Ground-state bootstrap of coupled anharmonic modes

On the whole of ℝ², with ħ = 1, H = 0.5p_x² + 0.125p_y² + V and
  V = 0.5x² + x⁴ + 0.5y⁴ + 0.5x³y.
Bound the ground energy E₀ on both sides.

Bounds, including derived ones, are rounded outwards (lower ones down, upper ones up). Widths, growth factors and percentages come from the printed numbers, and keep two significant digits.

The ground state is invariant under (x, y) → (−x, −y). The partial derivatives of V are
  V_x = 4x³ + 1.5x²y + x
  V_y = 0.5x³ + 2y³
Stationarity, ⟨[H, O]⟩ = 0, gives
  O = xp_x: ⟨p_x²⟩ = 4⟨x⁴⟩ + 1.5⟨x³y⟩ + ⟨x²⟩
  O = yp_y: ⟨p_y²⟩ = 2⟨x³y⟩ + 8⟨y⁴⟩
  O = 0.25xp_y − yp_x: 0.125⟨x⁴⟩ − 4⟨x³y⟩ − 1.5⟨x²y²⟩ + 0.5⟨xy³⟩ − ⟨xy⟩ = 0
So E₀ = ⟨ε⟩, with ε = 3x⁴ + 1.5x³y + 1.5y⁴ + x².

Every state has ⟨O†O⟩ ≥ 0, and the ground state also has ⟨O†[H, O]⟩ ≥ 0, as O cannot lower its energy. For O = ∂_x + W, with a polynomial W, these are ⟨P⟩ ≥ 0 and ⟨N⟩ ≥ 0, where
  P = xV_x + W² − W_x, N = ½V_xx − 2WV_x + 0.5W_x² + 0.125W_y², and likewise in the other variables, with their own ⟨p²⟩ from above as the first term of P.

From below:
  O = ∂_x + 1.5x + 0.1y: P₁ = 4x⁴ + 1.5x³y + 3.25x² + 0.3xy + 0.01y² − 1.5
  O = ∂_y + 0.1x + 1.5y: P₂ = 2x³y + 8y⁴ + 0.01x² + 0.3xy + 2.25y² − 1.5
  ε − 0.5P₁ − 0.125P₂ = x⁴ + 0.5x³y + 0.5y⁴ − 0.62625x² − 0.1875xy − 0.28625y² + 0.9375
This equals 0.78 + vᵀGv, where the positive pivots of G's Gaussian elimination show that it is a sum of squares:
  v = (y², xy, x², 1), G = [0.5, 0, −0.05, −0.143125; 0, 0.1, 0.25, −0.09375; −0.05, 0.25, 1, −0.313125; −0.143125, −0.09375, −0.313125, 0.1575], pivots ≈ 0.50, 0.10, 0.37, 0.0052
Hence E₀ ≥ 0.78.

From above:
  O = ∂_x + 2.5x + 0.1y: N₃ = −20x⁴ − 8.3x³y − 0.3x²y² + x² + 1.3xy + 3.62625
  O = ∂_y + 0.1x + 3.4y: N₄ = −0.1x⁴ − 3.4x³y − 0.4xy³ − 13.6y⁴ + 3y² + 1.45
  −ε − 0.23N₃ − 0.15N₄ = 1.615x⁴ + 0.919x³y + 0.069x²y² + 0.06xy³ + 0.54y⁴ − 1.23x² − 0.299xy − 0.45y² − 1.0515375
This equals −1.45 + vᵀGv:
  v = (y², xy, x², 1), G = [0.54, 0.03, −0.1, −0.225; 0.03, 0.269, 0.4595, −0.1495; −0.1, 0.4595, 1.615, −0.615; −0.225, −0.1495, −0.615, 0.3984625], pivots ≈ 0.54, 0.27, 0.79, 0.012
Hence E₀ ≤ 1.45.

Give weight 1 to x and y and weight 2 to each momentum. Both conditions, for all O up to a total weight, and stationarity, for products of two such O, form a semidefinite program in the moments. Its least and greatest ⟨H⟩ bound E₀, and its duals are checked exactly. The width between the bounds is relative to the zero-point energy, E₀ − min V ≈ 1.01.

constraints | free moments | lower | upper | width | seconds
⟨V⟩ with position moments only | 8 | −0.0001 | none | — | 0.02
weight 2, without ⟨O†[H, O]⟩ ≥ 0 | 7 | 0.793 | none | — | 0.02
weight 2 (8 operators) | 7 | 0.793 | 1.383 | 0.58 | 0.05
weight 3 (16 operators) | 15 | 1.0089 | 1.033 | 0.024 | 0.05
weight 4 (30 operators) | 24 | 1.0107349 | 1.01108 | 3.4×10⁻⁴ | 0.2
weight 5 (50 operators) | 39 | 1.01074250 | 1.01074291 | 4.1×10⁻⁷ | 0.4
weight 6 (80 operators) | 55 | 1.01074251 | 1.01074252 | 9.9×10⁻⁹ | 2

Trial states give E₀ ≤ 1.0142 (Hartree product) and E₀ ≤ 1.01074252 (44 oscillator states a variable). The bootstrap's upper bound passes the first at weight 4.

With constraints left out at weight 4, each bound's distance from the opposite end of the best interval, [1.01074251, 1.01074252], grows by the factor in brackets:

restriction | lower | upper
momenta appear in no product | 1.0059 (×640) | 1.382 (×1100)
⟨O†O⟩ only without momenta | 0.658 (×46000) | 1.062 (×150)
⟨O†O⟩ only to weight 3 | 1.0089 (×240) | 1.0174 (×20)
no O of weight 4 acts on x | 1.0096 (×150) | 1.027 (×48)
no O of weight 4 acts on y | 1.01005 (×91) | 1.0191 (×25)

The same constraints bound other means. The further columns are uncertified.

mean of | certified at weight 4 | a loose optimum at weight 2, without ⟨O†[H, O]⟩ ≥ 0 | Hartree product state
x² | [0.25914, 0.25953] | 0.3329 | 0.26
y² | [0.22990, 0.23065] | 0.32 | 0.23
xy | [−0.01691, −0.01673] | −0.019 | 0 within 10⁻⁴
x⁴ | [0.18585, 0.18605] | 0.1176 | 0.18
p_x² | [0.98201, 0.98240] | 0.75 | 0.99

The loose optimum has ⟨x⁴⟩/⟨x²⟩² = 1.06, while the true ratio is in [2.759, 2.771]. The variance of y is at least 0.229, so the dipole sum rule makes its polarizability at least 16 × 0.229² ≥ 0.839. A Gaussian with variances 0.25 and 0.22 gives E₀ ≤ 1.0272, above the best upper bound by 1.6% of the zero-point energy.